Two-electron density-matrix bounds for nitrous acid (HONO), (14e, 11o)

The model geometry is planar Cs, with these bond lengths in Å: N–O1 1.34; N–O2 1.18; O1–H 0.98. Angles: O2–N–O1 114°, H–O1–N 106°. Dihedral: H–O1–N–O2 0°. H is the Coulomb Hamiltonian of 14 electrons in the 11 natural orbitals of a ¹A′ CASSCF/cc-pVDZ solution, with 5 inner orbitals (5 a′) kept full. This finite model is defined by its integrals in double precision, and its lower bounds say nothing about the continuum.

Orbitals (Cs labels; main atomic weights):
1 (a′): mixed; N 2s 43%, N 2p 26%, O2 2p 24%
2 (a′): σ(N–O); O2 2p 54%, N 2s 20%
3 (a″): π(N–O1); O1 2p 83%, N 2p 17%
4 (a′): σ(O1–H); O1 2p 44%, O2 2p 22%, H 1s 14%
5 (a′): σ(N–O2); O2 2p 41%, N 2p 32%
6 (a′): σ(N–O1); O1 2p 50%, N 2p 30%
7 (a″): π(N–O2); O2 2p 65%, N 2p 27%
8 (a″): π*(N–O); N 2p 55%, O2 2p 33%
9 (a′): σ*(N–O1); N 2p 41%, O1 2p 27%
10 (a′): σ*(N–O2); N 2p 39%, O2 2p 31%
11 (a′): σ*(O1–H); H 1s 59%, O1 2p 26%

The determinant Φ with occupations |22222220000⟩ lies at −204.6549 hartree. E is H's lowest singlet eigenvalue, in millihartree (mEh) from there, and −E will be called the correlation energy. How closely does each positivity condition bound E, and what does it forbid?

Energy bounds are rounded outwards (lower ones down, upper ones up). The gaps and percentages that follow come from the printed numbers, and are rounded down where marked ≥.

⟨H⟩ is linear in the one- and two-electron density matrices (the moments), so its minimum under conditions that every state obeys is a lower bound, here certified in interval arithmetic. The minimizing moments are called the optimum. With annihilators a, occupations n = a†a and their total N, ⟨B†B⟩ ≥ 0 for any linear combination B of monomials aa (D), a†a† (Q) or a†a (G). For aaa (T1) or a†aa (T2), the three-electron terms cancel in ⟨B†B + BB†⟩ ≥ 0. The moments are spin-invariant, and obey the sum rules ⟨X(N − 14)⟩ = ⟨XS_z⟩ = 0 for X = 1 or a†a. So the 14 electrons form 28 singlet and 63 triplet pairs, and the 8 holes 10 and 18. The 2,041 distinct moments fill blocks of these sizes.
operators | A′ | A″
D, Q, spin 0 | 42 | 24
D, Q, spin 1 | 31 | 24
G, spin 0 | 73 | 48
G, spin 1 | 73 | 48
T1, spin 1/2 | 240 | 200
T1, spin 3/2 | 80 | 85
T2, spin 1/2 | 728 | 603
T2, spin 3/2 | 320 | 285

H couples Φ by V = 180 mEh to a function with occupations |22222202000⟩ that lies Δ = 877 above it, so those two alone reach about Δ/2 − √(V² + Δ²/4) = −36. Full CI (16,542 ¹A′ functions) gives a state Ψ with the leading weights |22222220000⟩ 0.911, |22222202000⟩ 0.020, |22122121100⟩ 0.0079, |22221211010⟩ 0.0079, |22222020200⟩ 0.0071, |21222211100⟩ 0.0035 and occupations 1.995, 1.987, 1.982, 1.976, 1.974, 1.964, 1.936, 0.086, 0.047, 0.028, 0.026. Ψ proves E ≤ −187.832 and is numerically exact, so a lower bound's gap to that is its own slack. Among cheaper upper bounds, CISD (237 functions) gives −171.2, CISDT (1,440 functions) gives −177.4 and CISDTQ (5,042 functions) gives −187.05.

In the ladder, Pauli caps each spin orbital at one electron. An eigenvalue is the least value of a condition's mean square over B with coefficients of norm 1, and the last column has those below −10⁻⁵ of the next two conditions, at each optimum.
conditions | E ≥ | gap | gap over −E | seconds | eigenvalues
D | −20950 | 20762.168 | 11054% | 2.3 | Q −6.0, G −42
D+Pauli | −15471 | 15283.168 | 8137% | 1.9 | Q −1.0, G −11
DQ | −1805 | 1617.168 | 861% | 2.2 | G −2.2, T1 −0.44
DG | −246.8 | 58.968 | 31% | 2.8 | Q −0.093, T1 −0.084
DQG | −210.8 | 22.968 | 12% | 3.2 | T1 −0.0055, T2 −0.011
DQG+T1 | −203.94 | 16.108 | 8.6% | 7.6 | T2 −0.0070
DQG+T2 | −189.029 | 1.197 | 0.64% | 90 | –
DQG+T1+T2 | −189.029 | 1.197 | 0.64% | 105 | –

D alone lets orbital 5 [σ(N–O2)] hold 5.40 electrons, and Pauli closes 26% of the D gap.

The D+Pauli optimum violates Q, for example on orbital 3 [π(N–O1)]. For B = a†₃↑a†₃↓, B†B = (1−n₃↑)(1−n₃↓) = 1 − n₃↑ − n₃↓ + n₃↑n₃↓ has the mean 0.003 in Ψ, but −0.752 in that optimum. In all, Q closes 89% of the D+Pauli gap. Imposing this inequality alone gives E ≥ −15280, or 1.4% of the gain from Q.

The DQ optimum violates G, for example on orbitals 7 [π(N–O2)] and 9 [σ*(N–O1)]. For B = a†₇↑a₉↓, B†B = (1−n₇↑)n₉↓ = n₉↓ − n₇↑n₉↓ has the mean 0.003 in Ψ, but −0.193 in that optimum. In all, G closes 99% of the DQ gap. Imposing this inequality alone gives E ≥ −1801, or 0.3% of the gain from G. All of G on these 2 orbitals gives E ≥ −1801, or 0.3% of that gain.

The DG optimum violates Q, for example on orbitals 7 [π(N–O2)] and 8 [π*(N–O)]. For B = a†₇↑a†₈↑, B†B = (1−n₇↑)(1−n₈↑) = 1 − n₇↑ − n₈↑ + n₇↑n₈↑ has the mean 0.001 in Ψ, but −0.012 in that optimum. In all, Q closes 61% of the DG gap. Imposing this inequality alone gives E ≥ −245.8, or 2.8% of the gain from Q. All of Q on these 2 orbitals gives E ≥ −245.2, or 4.4% of that gain.

The DQG optimum violates T1, for example on orbitals 7 [π(N–O2)], 8 [π*(N–O)] and 10 [σ*(N–O2)]. For B = a₁₀↑a₈↑a₇↑ (braces are anticommutators), {B†, B} = n₇↑n₈↑n₁₀↑ + (1−n₇↑)(1−n₈↑)(1−n₁₀↑) = 1 − n₇↑ − n₈↑ − n₁₀↑ + n₇↑n₈↑ + n₇↑n₁₀↑ + n₈↑n₁₀↑ has the mean 0.0005 in Ψ, but −0.0010 in that optimum. In all, T1 closes 30% of the DQG gap. Imposing this inequality alone gains next to nothing. All of T1 on these 3 orbitals gains next to nothing.

The DQG optimum violates T2, for example on orbitals 4 [σ(O1–H)], 5 [σ(N–O2)], 8 [π*(N–O)] and 11 [σ*(O1–H)]. Take B₁ = a†₈↓a₁₁↑a₅↑ and B₂ = a†₈↓a₁₁↑a₄↑.
rounded mean of | Ψ | DQG
{B₁†, B₁} = n₅↑(1−n₈↓)n₁₁↑ + (1−n₅↑)n₈↓(1−n₁₁↑) = n₈↓ − n₅↑n₈↓ + n₅↑n₁₁↑ − n₈↓n₁₁↑ | 0.0119 | 0.0034
{B₂†, B₂} = n₄↑(1−n₈↓)n₁₁↑ + (1−n₄↑)n₈↓(1−n₁₁↑) | 0.0062 | 0.0002
{B₁†, B₂} = [(1−n₈↓)n₁₁↑ − n₈↓(1−n₁₁↑)]a†₅↑a₄↑ = −(n₈↓ − n₁₁↑)a†₅↑a₄↑ | −0.0055 | −0.0034
In the last column the cross term's size exceeds the Cauchy–Schwarz limit √(0.0034×0.0002) = 0.0008. For B = B₁ + B₂, ⟨B†B + BB†⟩ = 0.0034 + 0.0002 − 2×0.0034 = −0.0032, against 0.0071 in Ψ. In all, T2 closes 95% of the DQG gap. Imposing this 2×2 block alone gains next to nothing. All of T2 on these 4 orbitals gains next to nothing.

The DQG+T1 optimum violates T2, for example on orbitals 3 [π(N–O1)], 7 [π(N–O2)], 8 [π*(N–O)], 9 [σ*(N–O1)] and 10 [σ*(N–O2)]. Take B₁ = a†₉↓a₉↑a₈↑, B₂ = a†₁₀↓a₁₀↑a₈↑, B₃ = a†₇↓a₈↑a₇↑ and B₄ = a†₃↓a₈↑a₃↑.
rounded mean of | Ψ | DQG+T1
{B₁†, B₁} = n₈↑n₉↑(1−n₉↓) + (1−n₈↑)(1−n₉↑)n₉↓ = n₉↓ + n₈↑n₉↑ − n₈↑n₉↓ − n₉↑n₉↓ | 0.01061 | 0.00627
{B₂†, B₂} = n₈↑n₁₀↑(1−n₁₀↓) + (1−n₈↑)(1−n₁₀↑)n₁₀↓ | 0.00632 | 0.00395
{B₃†, B₃} = n₇↑(1−n₇↓)n₈↑ + (1−n₇↑)n₇↓(1−n₈↑) | 0.00128 | 0.00184
{B₄†, B₄} = n₃↑(1−n₃↓)n₈↑ + (1−n₃↑)n₃↓(1−n₈↑) | 0.00074 | 0.00083
{B₁†, B₂} = [n₈↑ + (1−n₈↑)]a†₉↑a†₁₀↓a₁₀↑a₉↓ = a†₉↑a†₁₀↓a₁₀↑a₉↓ | −0.00078 | −0.00130
{B₁†, B₃} = −[n₈↑ + (1−n₈↑)]a†₇↓a†₉↑a₉↓a₇↑ = −a†₇↓a†₉↑a₉↓a₇↑ | −0.00056 | −0.00169
{B₁†, B₄} = −[n₈↑ + (1−n₈↑)]a†₃↓a†₉↑a₉↓a₃↑ = −a†₃↓a†₉↑a₉↓a₃↑ | −0.00077 | −0.00198
{B₂†, B₃} = −[n₈↑ + (1−n₈↑)]a†₇↓a†₁₀↑a₁₀↓a₇↑ = −a†₇↓a†₁₀↑a₁₀↓a₇↑ | −0.00127 | −0.00181
{B₂†, B₄} = −[n₈↑ + (1−n₈↑)]a†₃↓a†₁₀↑a₁₀↓a₃↑ = −a†₃↓a†₁₀↑a₁₀↓a₃↑ | −0.00005 | −0.00075
{B₃†, B₄} = [n₈↑ + (1−n₈↑)]a†₃↓a†₇↑a₇↓a₃↑ = a†₃↓a†₇↑a₇↓a₃↑ | −0.00029 | −0.00040
For B = B₁ + B₂ + B₃ + B₄, the last column gives ⟨B†B + BB†⟩ = 0.00627 + 0.00395 + 0.00184 + 0.00083 − 2×0.00130 − 2×0.00169 − 2×0.00198 − 2×0.00181 − 2×0.00075 − 2×0.00040 = −0.00297, against 0.01151 in Ψ. In all, T2 closes 93% of the DQG+T1 gap. Imposing this 4×4 block alone gives E ≥ −203.91, or 0.2% of the gain from T2. All of T2 on these 5 orbitals gives E ≥ −203.90, or 0.3% of that gain.

The optima's moments, here and above, are uncertified. In this selection, n with no arrow counts both spins, and S is an orbital's spin.
rounded mean of | Ψ | DQG+T1+T2 | DQG+T1 | DQG | DQ
n₁ | 1.995 | 1.994 | 1.991 | 1.990 | 1.851
n₂ | 1.987 | 1.987 | 1.982 | 1.981 | 1.637
n₃ | 1.982 | 1.982 | 1.977 | 1.974 | 1.343
n₄ | 1.976 | 1.975 | 1.972 | 1.971 | 1.330
n₅ | 1.974 | 1.973 | 1.970 | 1.968 | 1.517
n₆ | 1.964 | 1.964 | 1.959 | 1.958 | 1.537
n₇ | 1.936 | 1.935 | 1.928 | 1.927 | 1.503
n₈ | 0.086 | 0.088 | 0.107 | 0.116 | 1.021
n₉ | 0.047 | 0.048 | 0.050 | 0.047 | 0.694
n₁₀ | 0.028 | 0.029 | 0.033 | 0.034 | 0.667
n₁₁ | 0.026 | 0.026 | 0.032 | 0.034 | 0.899
a†₈↑a†₈↓a₇↓a₇↑ | −0.141 | −0.142 | −0.152 | −0.153 | −0.034
a†₉↑a†₉↓a₆↓a₆↑ | −0.085 | −0.086 | −0.092 | −0.094 | −0.199
a†₁₀↑a†₁₀↓a₅↓a₅↑ | −0.052 | −0.053 | −0.059 | −0.058 | −0.070
S₇·S₈ | −0.013 | −0.013 | −0.012 | −0.012 | 0.052
S₆·S₉ | −0.009 | −0.009 | −0.010 | −0.011 | 0.027

So −189.029 ≤ E ≤ −187.832. CISD provably holds at least 171.2/210.8 ≥ 81.2% of the correlation energy by DQG, and 171.2/189.029 ≥ 90.5% by DQG+T1+T2.